Energy bounds for the spin-3/2 XX–Ising chain with correlated random bonds

An infinite chain has spins Sₙ of length 3/2 (ħ = 1). A bond of type A adds SˣₙSˣₙ₊₁ + SʸₙSʸₙ₊₁ to H, and one of type B adds 0.5 SᶻₙSᶻₙ₊₁. The letters form a Markov chain: A follows A with probability 2/3, and follows B with probability 1/4. Bound the ground-state energy per site, e.

Bounds are rounded outwards (lower ones down, upper ones up). Gaps and percentages come from the printed numbers.

A and B have frequencies 3/7 and 4/7. Share each term equally among the windows of three spins that hold it. H is the sum of the windows' operators, so e is at least the mean of their lowest levels.

bonds | frequency | operator | lowest level
AA | 2/7 | 0.5 (Sˣ₁Sˣ₂ + Sʸ₁Sʸ₂) + 0.5 (Sˣ₂Sˣ₃ + Sʸ₂Sʸ₃) | −2.5443
AB | 1/7 | 0.5 (Sˣ₁Sˣ₂ + Sʸ₁Sʸ₂) + 0.25 Sᶻ₂Sᶻ₃ | −1.4974
BA | 1/7 | 0.25 Sᶻ₁Sᶻ₂ + 0.5 (Sˣ₂Sˣ₃ + Sʸ₂Sʸ₃) | −1.4974
BB | 3/7 | 0.25 Sᶻ₁Sᶻ₂ + 0.25 Sᶻ₂Sᶻ₃ | −1.125

So e ≥ −1.6370.

On four spins equal shares give −1.6027. Shares may depend on the word, if they still add up along the chain. These optimized and rounded ones do better:

bonds | frequency | operator | lowest level
AAA | 4/21 | 0.25 (Sˣ₁Sˣ₂ + Sʸ₁Sʸ₂) + 0.5 (Sˣ₂Sˣ₃ + Sʸ₂Sʸ₃) + 0.25 (Sˣ₃Sˣ₄ + Sʸ₃Sʸ₄) | −2.50106
AAB | 2/21 | 0.25 (Sˣ₁Sˣ₂ + Sʸ₁Sʸ₂) + 0.5 (Sˣ₂Sˣ₃ + Sʸ₂Sʸ₃) + 0.25 Sᶻ₃Sᶻ₄ | −2.06848
ABA | 1/28 | 0.25 (Sˣ₁Sˣ₂ + Sʸ₁Sʸ₂) + 0.25 (Sˣ₃Sˣ₄ + Sʸ₃Sʸ₄) | −(2 + √13)/4 ≈ −1.40139
ABB | 3/28 | 0.25 (Sˣ₁Sˣ₂ + Sʸ₁Sʸ₂) + 0.25 Sᶻ₂Sᶻ₃ | −(3 + 2√33)/16 ≈ −0.90557
BAA | 2/21 | 0.25 Sᶻ₁Sᶻ₂ + 0.5 (Sˣ₂Sˣ₃ + Sʸ₂Sʸ₃) + 0.25 (Sˣ₃Sˣ₄ + Sʸ₃Sʸ₄) | −2.06848
BAB | 1/21 | 0.25 Sᶻ₁Sᶻ₂ + 0.5 (Sˣ₂Sˣ₃ + Sʸ₂Sʸ₃) + 0.25 Sᶻ₃Sᶻ₄ | −1.76611
BBA | 3/28 | 0.25 Sᶻ₂Sᶻ₃ + 0.25 (Sˣ₃Sˣ₄ + Sʸ₃Sʸ₄) | −(3 + 2√33)/16 ≈ −0.90557
BBB | 9/28 | 0.5 Sᶻ₂Sᶻ₃ | −1.125

So e ≥ −1.5602.

From above, cut the chain into blocks in symmetrized ground states, so that cut bonds average to zero. For example, open blocks have ground energies −2.803 for A, −1.125 for B, −7.553 for AAA, −5.419 for AAB, −5.636 for ABA, −4.120 for ABB, −3.532 for BAB and −3.375 for BBB. Cuts chosen from left to right, each after seeing the bonds of the longest allowed block and the next bond, give e ≤ −0.954 for blocks of up to 2 spins, −1.291 for 4 and −1.393 for 6.

In the optimized lower bounds below, each window may pass to the next any operator on their common spins, which can beat the shares printed above. A gap is the distance to −1.393, as a fraction of |e| ≈ 1.393.

spins | words | equal shares | gap | optimized | gap | time
3 | 4 | −1.6370 | 18% | −1.617 | 16% | 0.6 s
4 | 8 | −1.6027 | 15% | −1.533 | 10% | 6 s

Hence −1.533 ≤ e ≤ −1.393. The lower bound comes from the optimized windows of four spins in this table, by a separate certificate that is not printed. As an uncertified estimate, a matrix-product state on a typical sample of 1500 bonds has −1.509 per site, which suggests that roughly 83% of this gap is the upper bound's.